Two-sided bounds on the π ionization energies of NH₂CHCHCHCHBH₂

C₄H₈BN is the planar all-trans zigzag NH₂–CH–CH–CH–CH–BH₂, numbered 1 to 6 in that order. Its chain bonds lie in the yz plane at ±30° to +y, with the even atoms towards +z, and all its angles are 120°. It has N1–C2 = 1.36, C2–C3 = 1.37, C3–C4 = 1.44, C4–C5 = 1.38, C5–B6 = 1.52, N–H = 1.01, C–H = 1.09 and B–H = 1.19 Å. Ĥ is the Coulomb Hamiltonian of 6 π electrons (38 more are frozen) in 6 orbitals: π₁² π₂² π₃² of Hartree–Fock (RHF) in cc-pVDZ, and the 3 virtual π combinations closest to the STO-3G space. Its rounded integrals define a finite-basis problem, not the continuum one. Energies are in eV, with totals counted from E(RHF) = −235.230 Eh. The Fock levels are π₁ −14.28 (56% on N1), π₂ −11.07 (34% on C4), π₃ −7.48 (31% on C5), π₄ 4.51 (34% on B6), π₅ 8.54 (35% on B6) and π₆ 11.48 (31% on C5). Percentages are uncertified weights of orbitals on atoms and, below, of vectors in excitations i → a of the RHF determinant (only the largest are listed).

ψ is the lowest of 175 ¹A′ states (in Cs). Bound the vertical ionization energies I₁ ≤ I₂ ≤ …, counted within each symmetry, to ²A″ states of C₄H₈BN⁺ in the same orbitals, with trial spaces of up to n + 1 holes and n particles (1h, 2h1p, …) and sharp floors under higher levels. Bounds are rounded outwards. Widths are taken from the printed bounds; other table entries, intermediate steps and diagnostics use unrounded values.

As exceptions, the intervals for I + ε and comparisons between bounds come from the printed numbers. In the tables, the Ritz value θ₁ is an upper bound, and so is rounded up.

A converged Temple bound fixes ψ's energy at −1.1484. Counted from there, Ritz values θ_j are upper bounds on I_j. Let W be the Gram matrix of their residuals, with W₁₁ = σ₁². Let β_m be level m + 1, rounded down after an untimed diagonalization and proved by a Cholesky factorization, so that I_(m+1) ≥ β_m. If θ_m < β_m, the eigenvalues of the m×m matrix θ_j δ_jk − W_jk/√((β_m − θ_j)(β_m − θ_k)) are lower bounds on I₁ to I_m (Lehmann; Temple for m = 1).

²A″ has 210 states, beginning with 90% π₃ hole, 73% π₂ hole, 69% π₁ hole and 57% π₃² → π₄, and β₁ = 10.18, β₂ = 12.54 and β₃ = 13.30. The bare π₃ hole has θ = 7.483 + 1.148, and 39% of its variance is from 2h1p terms; its largest part is 15% π₂ π₃ → π₄. At 3h2p, θ₁ = 7.298, θ₂ = 10.247, W₁₁ = 1.402, W₂₂ = 2.142 and |W₁₂| = 0.1924. Temple gives I₁ ≥ 7.298 − 1.402/(10.18 − 7.298) ≈ 6.81. For m = 2 the diagonal is 7.298 − 1.402/5.242 = 7.03 and 10.247 − 2.142/2.293 = 9.31, and the coupling 0.1924/√(5.242×2.293) = 0.0555, so I₁ ≥ 7.02 and I₂ ≥ 9.31.
space | size | ms | θ₁ | σ₁ | I₁ ≥ (m = 1) | I₁ ≥ (m = 2) | I₁ ≥ (m = 3) | I₂ without β₁ | I₃ without β₂
1h | 3 | 0.6 | 8.64 | 4.84 | −6.52 | −68.60 | – | [2.80, 12.23] | ≤ 15.44
2h1p | 30 | 0.9 | 7.95 | 3.99 | 0.82 | 1.31 | – | [4.78, 10.91] | ≤ 13.70
3h2p | 105 | 1 | 7.30 | 1.18 | 6.81 | 7.02 | 6.13 | [9.31, 10.25] | [9.64, 12.69]
4h3p | 180 | 2 | 7.267 | 0.603 | 7.141 | 7.195 | 7.202 | [10.03, 10.20] | [11.31, 12.57]
5h4p | 207 | 3 | 7.2595 | 0.0378 | 7.2589 | 7.2591 | 7.2591 | [10.1822, 10.1824] | [12.5438, 12.5440]
At 4h3p, m = 3 is 1.9 times as tight as Temple. At 3h2p, m = 3 is 2.4 times looser than Temple.

The best bounds, including those from β, compare with Koopmans' theorem (ε is the Fock level, as rounded) as follows, for the distinct tabulated levels enclosed to within 2 eV:
state | largest part | I | width/I | Koopmans' −ε | I + ε
1 ²A″ | 90% π₃ hole | [7.2591, 7.2595] | 0.0055% | 7.48 | [−0.2209, −0.2205]
2 ²A″ | 73% π₂ hole | [10.1822, 10.1824] | 0.0020% | 11.07 | [−0.8878, −0.8876]
3 ²A″ | 69% π₁ hole | [12.5438, 12.5440] | 0.0016% | 14.28 | [−1.7362, −1.7360]